Bottom of the lowest band, from local energies, in a hexagonal lattice with space group P6₃cm

A particle in the infinite continuum has H = −∇² + V, where

V = 0.6 C₁ + 0.5 C₂
C₁ = [cos x + cos y + cos(x − y)] sin 2z
C₂ = [sin(2x − y) − sin(x − 2y) − sin(x + y)] cos z

The coordinates are the phases bᵢ·r of the cell's reciprocal basis, so ∇² = ∂x² + ∂x∂y + ∂y² + 0.5∂z², with energies in units of ħ²b₁²/2m. Reciprocal vectors G = (h, j, l) have integer entries, and |G|² = h² + hj + j² + 0.5l². Bound the least energy E₀, which is measured from V's mean.

Bounds and percentage ranges are rounded outwards (lower limits down, upper ones up). Percentages come from the printed numbers.

Term by term V ≥ −(0.6×3 + 0.5×3) = −3.3, and subdividing the cell proves V ≥ v = −1.81. To improve on E₀ ≥ −1.81, write H = (∇ + ∇S)†·(∇ + ∇S) + ε, with S real and periodic. Here ε = V + ∇²S − |∇S|² is the local energy of exp(−S). The first term is nonnegative and annihilates exp(−S), so min ε ≤ E₀ ≤ max ε (Barta).

Build S from C₁ and C₂. Each symmetrized wave C below has −∇²C = tC, so its coefficient in ∇Cᵢ·∇Cⱼ is that in CᵢCⱼ times (tᵢ + tⱼ − t)/2.

wave | t | size at most
C₁ | 3 | 3
C₂ | 3.5 | 3
C₃ = cos x + cos y + cos(x − y) | 1 | 3
C₄ = cos 2z | 2 | 1
C₅ = cos(2x − y) + cos(x − 2y) + cos(x + y) | 3 | 3
C₆ = cos 2x + cos 2y + cos(2x − 2y) | 4 | 3
C₇ = [cos(2x − y) + cos(x − 2y) + cos(x + y)] cos 2z | 5 | 3
C₈ = [sin(3x − 2y) + sin(3x − y) − sin(2x − 3y) − sin(2x + y) − sin(x − 3y) − sin(x + 2y)] sin z | 7.5 | 6
C₉ = cos 4z | 8 | 1
C₁₀ = cos 3x + cos 3y + cos(3x − 3y) | 9 | 3
C₁₁ = [cos x + cos y + cos(x − y)] cos 4z | 9 | 3
C₁₂ = [cos 3x + cos 3y + cos(3x − 3y)] cos 2z | 11 | 3
C₁₃ = [cos(2x − y) + cos(x − 2y) + cos(x + y)] cos 4z | 11 | 3
C₁₄ = [sin(3x − 2y) + sin(3x − y) − sin(2x − 3y) − sin(2x + y) − sin(x − 3y) − sin(x + 2y)] sin 3z | 11.5 | 6
C₁₅ = cos(4x − 2y) + cos(2x − 4y) + cos(2x + 2y) | 12 | 3
C₁₆ = [cos 2x + cos 2y + cos(2x − 2y)] cos 4z | 12 | 3
C₁₇ = [cos(4x − 2y) + cos(2x − 4y) + cos(2x + 2y)] cos 2z | 14 | 3

C₁² = 3/4 + (1/2) C₃ + (1/2) C₅ + (1/4) C₆ − (3/4) C₉ − (1/2) C₁₁ − (1/2) C₁₃ − (1/4) C₁₆, so |∇C₁|² = 9/4 + (5/4) C₃ + (3/4) C₅ + (1/4) C₆ + (3/4) C₉ + (3/4) C₁₁ + (5/4) C₁₃ + (3/4) C₁₆
C₁C₂ = (1/4) C₈ + (1/4) C₁₄, so ∇C₁·∇C₂ = −(1/8) C₈ − (5/8) C₁₄
C₂² = 3/4 + (3/4) C₄ − (1/2) C₅ − (1/2) C₇ + (1/2) C₁₀ + (1/2) C₁₂ − (1/4) C₁₅ − (1/4) C₁₇, so |∇C₂|² = 21/8 + (15/8) C₄ − C₅ − (1/2) C₇ − (1/2) C₁₀ − C₁₂ + (5/8) C₁₅ + (7/8) C₁₇

For S = s₁C₁ + s₂C₂, ε has mean −2.25 s₁² − 2.625 s₂², and its terms include C₁ times 0.6 − 3 s₁ and C₂ times 0.5 − 3.5 s₂.

The coefficients 0.2 and 1/7 would make ∇²S cancel V. Tuned for a term-by-term estimate, S = 0.2 C₁ + 0.14 C₂ gives
ε = −0.14145 + 0.01 C₂ − 0.05 C₃ − 0.03675 C₄ − 0.0104 C₅ − 0.01 C₆ + 0.0098 C₇ + 0.007 C₈ − 0.03 C₉ + 0.0098 C₁₀ − 0.03 C₁₁ + 0.0196 C₁₂ − 0.05 C₁₃ + 0.035 C₁₄ − 0.01225 C₁₅ − 0.03 C₁₆ − 0.01715 C₁₇.
The waves add up to at most 1.0958 in size, so E₀ ≥ −1.238.

Tuned for the true minimum, S = 0.15 C₁ + 0.12 C₂ gives
ε = −0.088425 + 0.15 C₁ + 0.08 C₂ − 0.028125 C₃ − 0.027 C₄ − 0.002475 C₅ − 0.005625 C₆ + 0.0072 C₇ + 0.0045 C₈ − 0.016875 C₉ + 0.0072 C₁₀ − 0.016875 C₁₁ + 0.0144 C₁₂ − 0.028125 C₁₃ + 0.0225 C₁₄ − 0.009 C₁₅ − 0.016875 C₁₆ − 0.0126 C₁₇.
Subdivision proves −0.531 ≤ ε ≤ 0.46 everywhere.

Since min ε is concave in S, it can be maximized numerically, and then proved by subdivision. The listed waves join S in order of their terms' sizes in the last ε above. The shortfall is measured from the upper end of −0.1466 ≤ E₀ ≤ −0.1465, which Ritz's method and a Schur complement give in 595 fully symmetric functions (the ground state is positive, so it has that symmetry).

waves in S | rounded coefficients of C₁, C₂ | E₀ ≥ | relative shortfall | time
C₁ and C₂ | 0.15, 0.12 | −0.529 | 261% | 85 ms
+ C₃, C₁₄ | 0.16, 0.12 | −0.350 | 139% | 0.7 s
+ C₁₁, C₁₃, C₁₆ | 0.18, 0.13 | −0.273 | 86% | 3.0 s
+ C₄, C₈, C₁₂, C₁₅, C₁₇ | 0.19, 0.14 | −0.214 | 46% | 0.7 s
+ C₅, C₆, C₇, C₉, C₁₀ | 0.19, 0.14 | −0.201 | 37% | 0.8 s
+ 17 more from the previous row's ε | 0.19, 0.14 | −0.185 | 26% | 1.4 s

Add one wave to C₁ and C₂ and optimize again, for six of the 15 others. C₃ with a rounded coefficient of −0.060 gives E₀ ≥ −0.350 (removing 47% of the shortfall), C₁₁ with −0.0070 gives −0.385 (38%), C₁₃ with −0.0071 gives −0.379 (39%) and C₁₆ with −0.0062 gives −0.379 (39%). C₁₂ and C₁₄ each remove little or nothing.

Second-order perturbation theory gives −0.6²×(3/4)/3 − 0.5²×(3/4)/3.5 ≈ −0.143571, which is provably too high, by 1.9% to 2.1% of |E₀|.